Order of two Bloch levels at Γ in an orthorhombic lattice with space group Pba2

A particle in the infinite continuum has H = −∇² + V, with

V = −0.8 C₁ + 0.8 C₂ − C₃ + 0.6 C₄
C₁ = cos z
C₂ = sin z
C₃ = cos x cos y cos z
C₄ = sin 2x sin y

The coordinates are the phases bᵢ·r of the cell's reciprocal basis, so ∇² = ∂x² + 1.5∂y² + 2∂z², with energies in units of ħ²b₁²/2m. Reciprocal vectors G = (h, j, l) have integer entries, and |G|² = h² + 1.5j² + 2l².

At Bloch vector k = (0, 0, 0), sector A is even under (x, y, z) → (−x + π, y + π, z), and odd under (x + π, −y + π, z). Sector B is even under (−x, −y, z), and odd under (−x + π, y + π, z). Bound their lowest levels, E_A and E_B, and Δ = E_B − E_A.

Bounds are rounded outwards (lower ones down, upper ones up), and each term in a sum's upper bound is rounded up. Percentages, and bounds on Δ for this V, come from the printed numbers.

Term by term V ≥ −(0.8×1 + 0.8×1 + 1×1 + 0.6×1) = −3.2, and subdividing the cell proves V ≥ v = −2.01.

Sector A has symmetrized waves of kinetic energy 1, 2.5, 3, …, of which six are needed.

function | kinetic energy t | mean square
f₁ = sin x | 1 | 1/2
f₂ = cos x sin y | 2.5 | 1/4
f₃ = sin x sin z | 3 | 1/4
f₄ = sin x cos z | 3 | 1/4
f₅ = sin 2x cos y cos z | 7.5 | 1/8
f₆ = cos 3x sin y | 10.5 | 1/4

C₁f₁ = f₄
C₂f₁ = f₃
C₃f₁ = (1/2) f₅
C₄f₁ = (1/2) f₂ − (1/2) f₆
Vf₁ = 0.3 f₂ + 0.8 f₃ − 0.8 f₄ − 0.5 f₅ − 0.3 f₆

So f₁ has energy θ = 1, and squared couplings (after normalization) w₂ = 0.3²/2 = 0.045, w₃ = 0.8²/2 = 0.32, w₄ = 0.8²/2 = 0.32, w₅ = 0.5²/4 = 0.0625 and w₆ = 0.3²/2 = 0.045. W = V − v is nonnegative with mean 2.01 in f₁, so Cauchy–Schwarz gives W ≥ |Wf₁⟩⟨Wf₁|/⟨f₁, Wf₁⟩ (Aronszajn). This rank-one term lifts the lowest level of −∇² + v from −1.01 to at least E, for any E between that and the next level, 0.49, at which Σ w/(t + v − E) ≤ 2.01²/(E + 1.01) − 2.01. At E = 0.27 the left side is 0.045/0.22 + 0.64/0.72 + 0.0625/5.22 + 0.045/8.22 ≤ 0.205 + 0.889 + 0.012 + 0.006 = 1.112 and the right is at least 1.146, so E_A ≥ 0.27. V averages 0 in f₃, so f₁ + u f₃ has energy (1 + 0.8 u + 1.5 u²)/(1 + 0.5 u²), and u = −0.37 gives E_A ≤ 0.86.

Sector B starts at t = 1, 1.5, 2.5, …, of which seven are needed.

function | t | mean square
g₁ = cos x | 1 | 1/2
g₂ = sin x sin y | 2.5 | 1/4
g₃ = cos x cos z | 3 | 1/4
g₄ = cos x sin z | 3 | 1/4
g₅ = cos y cos z | 3.5 | 1/4
g₆ = cos 2x cos y cos z | 7.5 | 1/8
g₇ = sin 3x sin y | 10.5 | 1/4

C₁g₁ = g₃
C₂g₁ = g₄
C₃g₁ = (1/2) g₅ + (1/2) g₆
C₄g₁ = (1/2) g₂ + (1/2) g₇
Vg₁ = 0.3 g₂ − 0.8 g₃ + 0.8 g₄ − 0.5 g₅ − 0.5 g₆ + 0.3 g₇

Here θ = 1, and w₂ = 0.3²/2 = 0.045, w₃ = 0.8²/2 = 0.32, w₄ = 0.8²/2 = 0.32, w₅ = 0.5²/2 = 0.125, w₆ = 0.5²/4 = 0.0625 and w₇ = 0.3²/2 = 0.045. Now W has mean 2.01, and E = −0.52 lies between −1.01 and −0.51. The sum is 0.045/1.01 + 0.64/1.51 + 0.125/2.01 + 0.0625/6.01 + 0.045/9.01 ≤ 0.045 + 0.424 + 0.063 + 0.011 + 0.005 = 0.548, against 2.01²/0.49 − 2.01 ≥ 6.235, so E_B ≥ −0.52. V averages 0 in g₃, so g₁ + u g₃ has energy (1 − 0.8 u + 1.5 u²)/(1 + 0.5 u²), and u = 0.37 gives E_B ≤ 0.86.

So far −1.38 ≤ Δ ≤ 0.59, which leaves the order open. Now let P project on a sector's n functions of least kinetic energy, listed above or not. Ritz's upper bound ignores the rest. Schur's lower bound keeps the couplings to them, but lowers V to −2.01 among them. Aronszajn's lowers W = V + 2.01 ≥ 0 to WP(PWP)⁻¹PW, and also bounds the second level, which Temple's inequality needs.

sector | n | Ritz (upper) | Schur | Aronszajn | Temple | (upper − best lower)/splitting | time
A | 1 | 1.00 | 0.12 | 0.27 | no bound | 955% | 4 ms
A | 4 | 0.698 | 0.655 | 0.660 | 0.554 | 50% | 4 ms
A | 9 | 0.690 | 0.665 | 0.666 | 0.594 | 31% | 5 ms
A | 22 | 0.6720 | 0.6704 | 0.6705 | 0.6621 | 2.0% | 6 ms
A | 50 | 0.670699 | 0.670687 | 0.670688 | 0.670551 | 0.014% | 11 ms
A | 120 | 0.67068870 | 0.67068868 | 0.67068868 | 0.67068854 | 2.6×10⁻⁵% | 29 ms
B | 1 | 1.00 | −0.52 | −0.52 | no bound | 1989% | 4 ms
B | 3 | 0.98 | 0.05 | 0.27 | no bound | 929% | 4 ms
B | 7 | 0.624 | 0.580 | 0.585 | 0.265 | 51% | 5 ms
B | 18 | 0.604 | 0.592 | 0.592 | 0.458 | 16% | 14 ms
B | 41 | 0.594341 | 0.594263 | 0.594266 | 0.592190 | 0.098% | 9 ms
B | 93 | 0.59427233 | 0.59427159 | 0.59427160 | 0.59423740 | 0.00096% | 21 ms

Hence −0.07641710 ≤ Δ ≤ −0.07641635, and B is lower. Among all the levels at this k (uncertified), E_A is band 3 and E_B is band 2.

First-order perturbation theory gives Δ = 0, missing the splitting. Second order gives 1 − 0.045/1.5 − 0.64/2 − 0.0625/6.5 − 0.045/9.5 ≈ 0.6356 for A, which is provably too low, by about 46% of |Δ|. For B it gives 1 − 0.045/1.5 − 0.64/2 − 0.125/2.5 − 0.0625/6.5 − 0.045/9.5 ≈ 0.5856, which is provably too low, by about 11% of |Δ|.

With λV in place of V, the two unrounded second-order sums predict Δ ≈ −0.05 λ².

λ | predicted | certified Δ
−1 | −0.0500 | [−0.0765, −0.0764]
0.25 | −0.00313 | [−0.00332, −0.00331]
0.5 | −0.0125 | [−0.0153, −0.0152]
1 | −0.0500 | [−0.0765, −0.0764]
2 | −0.200 | [−0.298, −0.297]
4 | −0.800 | [−0.742, −0.741]